Frustrated array of π junctions at offset charge 1/2 on the hyperkagome lattice: moment bootstrap

On the infinite hyperkagome lattice (corner-sharing triangles in three dimensions), each site has a phase θ and an integer charge n = −i∂/∂θ. A site has 4 neighbours. With ν = n − 1/2 and θ_ij = θ_i − θ_j,
H = ½ Σ ν_i² + 0.2 Σ_⟨ij⟩ cos θ_ij.
Bound the ground-state energy per site, e.

Bounds and proved ranges are rounded outwards (lower ends down, upper ends up). Gaps come from the rounded bounds.

A first lower bound is an uncertainty relation. Let C + iS = −0.2 Σ_j exp i(θ − θ_j) around a site, so that C² + S² ≤ 0.64. For A = ν − i(0.6)S, A†A ≥ 0 reads ν² ≥ 0.6C − 0.36S². A site's energy is at least ½ν² − ½C ≥ 0.18C² − 0.2C − 0.1152, so e ≥ −0.171. Using instead ν² ≥ 1/4 and C ≤ 0.8 gives −0.275.

Trial states give the upper bounds 0.0643 from a mean-field product with ⟨n⟩ = 0.50 and |⟨exp iθ⟩| = 0.60; 0.0587 from a product of clusters of 4 sites.

The bootstrap works with the moments of a large periodic lattice's ground state, which stays a ground state when averaged over the space group, complex conjugation, the global phase and (θ, ν) → (−θ, −ν). Let 1 be a neighbour of site 0, with a prime for another such neighbour, and average over the choices. Products are Weyl-ordered. Then
e = ½⟨ν²⟩ + 0.4⟨cos(θ₀ − θ₁)⟩.
Minimizing this under constraints that the ground state obeys gives a lower bound. For any operators O, the matrix ⟨O†O′⟩ is positive (positivity), and ⟨[H, O]⟩ = 0 (stationarity). As no O can lower the energy, the matrix G(O, O′) = ½⟨O†[H, O′] + O′†[H, O]⟩ is positive too (stability). For example,
⟨[H, ν₀ exp i(θ₀ − θ₁)]⟩ = 0.1 + 0.3⟨cos(θ₁ − θ₁′)⟩ − ⟨ν₀ν₁ cos(θ₀ − θ₁)⟩ + ⟨ν₀² cos(θ₀ − θ₁)⟩ − 0.1⟨cos(2θ₀ − 2θ₁)⟩ − 0.3⟨cos(2θ₀ − θ₁ − θ₁′)⟩ = 0
G(ν, ν) = −0.4⟨cos(θ₀ − θ₁)⟩
G(exp(iθ), exp(iθ)) = 1/2
G(ν exp(iθ), ν exp(iθ)) = 1/8 + (3/2)⟨ν²⟩ − 0.4⟨cos(θ₀ − θ₁)⟩
G(exp(iθ), ν exp(iθ)) = 1/4 + ⟨ν²⟩

The first rung is positivity for the operators 1, ν₀, and ν_j and exp ±iθ_0j for the 4 neighbours j of site 0. Later rungs add stationarity and stability, which grow with the moments in use, and these groups of operators (not counting any that the first rung has):
phases (29 operators): exp iθ within three steps
far (28 operators): ν and exp iθ_ij on bonds with an end within one step
two-step (28 operators): exp iθ_ik for two-step paths ijk that contain site 0
doubles (44 operators): exp 2iθ_ij on bonds at site 0, and exp ±i(θ_ji + θ_jk) for paths ijk that contain site 0
kicks (26 operators): exp iθ_i times 1, ν_i, ν_j or exp iθ_ij on the same bonds
currents (16 operators): ν_i exp ±iθ_ij there
integers: ⟨O†N(N − 1)O′⟩ is positive for phase factors O, as N = n₀ or n₀ + n_j is a whole number
Each dual certificate is checked in interval arithmetic. Its residual is controlled by a priori bounds from ⟨ν²⟩ ≤ 1.1, which holds because e is at most the energy of n = 0.

Each row keeps the earlier constraints. Where there was a choice, the first column shows the gap that each candidate would leave, and the best was taken. Gaps to 0.0587 are relative to the best trial state's gain over the state n = 0, which is 1/8 − 0.0587 = 0.0663.
gap if added | added | moments | largest matrix | e ≥ | gap | seconds (other candidates excluded)
– | first rung | 11 | 14 | −0.0706 | 195% | 0.01
phases 195%, far 190%, two-step 176%, doubles 165%, kicks 155%, currents 156%, integers 127%, stationarity 195%, stability 195% | integers | 54 | 14 | −0.0256 | 127% | 0.02
phases 127%, far 122%, two-step 112%, doubles 98%, kicks 79%, currents 87%, stationarity 127%, stability 127% | kicks | 66 | 26 | 0.0062 | 79% | 0.04
phases 72%, far 76%, two-step 76%, doubles 75%, currents 74%, stationarity 74%, stability 75% | phases | 127 | 50 | 0.0107 | 72% | 0.08
far 72%, two-step 72%, doubles 72%, currents 66%, stationarity 67%, stability 72% | currents | 130 | 50 | 0.0150 | 66% | 0.09
far 61%, two-step 61%, doubles 61%, stationarity 63%, stability 62% | two-step | 261 | 58 | 0.0185 | 61% | 0.1
far 59%, doubles 54%, stationarity 59%, stability 56% | doubles | 404 | 102 | 0.0232 | 54% | 0.3
far 52%, stationarity 51%, stability 50% | stability | 693 | 102 | 0.0254 | 50% | 1
far 48%, stationarity 49% | far | 908 | 126 | 0.0266 | 48% | 3
– | stationarity | 908 | 126 | 0.0274 | 47% | 2
The last rung has 87 stationarity equations. Its gap is 142% without integers, 57% without currents, 51% without doubles, 49% without stability, 49% without far, 48% without stationarity, 48% without two-step, 48% without kicks and still 47% without phases.

Some optimal moments of the first and last rungs follow. They are uncertified, and quantities at an optimum use their unrounded values. Extremizing a moment on the last rung, with the energy held below the best trial state's, proves a range for it. A dash marks a first-rung moment that isn't in e.
moment | first rung | last rung | proved range
⟨ν²⟩ | 0.073 | 0.265 | 0.254 to 0.341
⟨cos(θ₀ − θ₁)⟩ | −0.27 | −0.26 | −0.28 to −0.17
⟨ν₀ν₁⟩ | – | −0.06 | −0.13 to 0.17
⟨cos(2θ₀ − 2θ₁)⟩ | – | −0.05 | −0.08 to 0.11
At the last optimum, G(exp(iθ), ν exp(iθ))² ≤ G(exp(iθ), exp(iθ)) G(ν exp(iθ), ν exp(iθ)) reads 0.515² ≤ 0.500 × 0.627. In all, 0.0274 ≤ e ≤ 0.0587.

With integers, kicks, phases, currents and two-step added, at other Josephson couplings:
factor | e ≥ | trial state's e | ⟨ν²⟩
1/4 | 0.100 | 0.111 | 0.249 to 0.283
1/2 | 0.074 | 0.095 | 0.249 to 0.322
2 | −0.104 | −0.028 | 0.24 to 0.56
4 | −0.37 | −0.25 | 0.24 to 0.81